Anticommutation bounds for the Kitaev model in a field on a trivalent cage of 3 triangles, 3 quadrilaterals, 1 hexagon and 3 heptagons

With Pauli matrices X, Y, Z on 16 sites, H is the sum of
3XᵢXⱼ on i–j = 1–13, 2–4, 3–15, 5–6, 7–8, 9–10, 11–12, 14–16
YᵢYⱼ on i–j = 1–2, 3–4, 5–8, 6–11, 7–10, 9–16, 12–13, 14–15
ZᵢZⱼ on i–j = 1–12, 2–3, 4–5, 6–7, 8–9, 10–11, 13–14, 15–16
−Zᵢ on every site
Bound its lowest eigenvalue E₀.

Bounds, including those on the stars' eigenvalues, are rounded outwards (lower ones down, upper ones up). Percentages come from the printed bounds.

The 40 terms alone give E₀ ≥ −8×3 − 32×1 = −56. If strings P anticommute in pairs, (Σ cP)² = Σ c². Split H into such groups, and add up their minima:
  3X₁X₁₃ + Y₁₂Y₁₃ − Z₁₃ ≥ −√11
  3X₂X₄ + Y₁Y₂ − Z₂ ≥ −√11
  3X₃X₁₅ + Y₃Y₄ + Z₂Z₃ ≥ −√11
  3X₅X₆ + Y₅Y₈ − Z₅ ≥ −√11
  3X₇X₈ + Y₇Y₁₀ − Z₇ ≥ −√11
  3X₉X₁₀ + Y₉Y₁₆ − Z₉ ≥ −√11
  3X₁₁X₁₂ + Y₆Y₁₁ − Z₁₁ ≥ −√11
  3X₁₄X₁₆ + Y₁₄Y₁₅ − Z₁₄ ≥ −√11
  the 16 terms left, one by one, ≥ −16
So E₀ ≥ −8×√11 − 16×1 ≥ −42.533.

Halving some terms between two groups does better:
  1.5X₁X₁₃ + 0.5Y₁Y₂ − Z₁ ≥ −√3.5
  1.5X₁X₁₃ + 0.5Y₁₂Y₁₃ + Z₁₃Z₁₄ ≥ −√3.5
  1.5X₂X₄ + 0.5Y₁Y₂ − Z₂ ≥ −√3.5
  1.5X₂X₄ + 0.5Y₃Y₄ + Z₂Z₃ ≥ −√3.5
  1.5X₃X₁₅ + 0.5Y₃Y₄ − Z₃ ≥ −√3.5
  1.5X₃X₁₅ + 0.5Y₁₄Y₁₅ − Z₁₅ ≥ −√3.5
  1.5X₅X₆ + 0.5Y₅Y₈ + Z₄Z₅ ≥ −√3.5
  1.5X₅X₆ + 0.5Y₆Y₁₁ − Z₆ ≥ −√3.5
  1.5X₇X₈ + 0.5Y₅Y₈ − Z₈ ≥ −√3.5
  1.5X₇X₈ + 0.5Y₇Y₁₀ + Z₆Z₇ ≥ −√3.5
  1.5X₉X₁₀ + 0.5Y₇Y₁₀ + Z₁₀Z₁₁ ≥ −√3.5
  1.5X₉X₁₀ + 0.5Y₉Y₁₆ + Z₈Z₉ ≥ −√3.5
  1.5X₁₁X₁₂ + 0.5Y₆Y₁₁ − Z₁₁ ≥ −√3.5
  1.5X₁₁X₁₂ + 0.5Y₁₂Y₁₃ + Z₁Z₁₂ ≥ −√3.5
  1.5X₁₄X₁₆ + 0.5Y₉Y₁₆ + Z₁₅Z₁₆ ≥ −√3.5
  1.5X₁₄X₁₆ + 0.5Y₁₄Y₁₅ − Z₁₄ ≥ −√3.5
  the 8 terms left, one by one, ≥ −8
So E₀ ≥ −16×√3.5 − 8×1 ≥ −37.934.

Or split H into stars, each with the field on a site and half of each of its bonds. Their lowest eigenvalues are at least −2.18 for {1…16}, so E₀ ≥ −34.88.

From above, take a stabilizer state with X₁X₁₃ = X₂X₄ = X₃X₁₅ = X₅X₆ = X₇X₈ = X₉X₁₀ = X₁₁X₁₂ = X₁₄X₁₆ = −1. The other 32 terms average 0, as each anticommutes with one of these (Y₁Y₂ with X₁X₁₃, Y₃Y₄ with X₂X₄, Y₅Y₈ with X₅X₆, Y₆Y₁₁ with X₅X₆, Y₇Y₁₀ with X₇X₈, Y₉Y₁₆ with X₉X₁₀, Y₁₂Y₁₃ with X₁X₁₃, Y₁₄Y₁₅ with X₃X₁₅, …). So E₀ ≤ −8×3 = −24.

A Lanczos vector on 65,536 states certifies E₀ ≤ −28.29424. Relative to that upper bound, the groups are 34% off, the stars 23% and the stabilizer state 15%. A moment bound minimizes ⟨H⟩ requiring only ⟨O†O⟩ ≥ 0, for O in the span of 1 and:
  the 48 single Paulis (376 moments after symmetry): E₀ ≥ −40.001, 41% off
  the 40 terms, knowing only which anticommute (Lovász): E₀ ≥ −34.872, 23% off
  the terms, with their true products (716 moments, 0.2 s): E₀ ≥ −29.337, 3.7% off

Uncertified means of each type of term:
term | Lovász | last relaxation | a ground state
XX | −0.688 | −0.854 | −0.884
YY | −0.229 | −0.285 | −0.183
ZZ | −0.688 | −0.132 | 0.008
Z | 0.688 | 0.345 | 0.355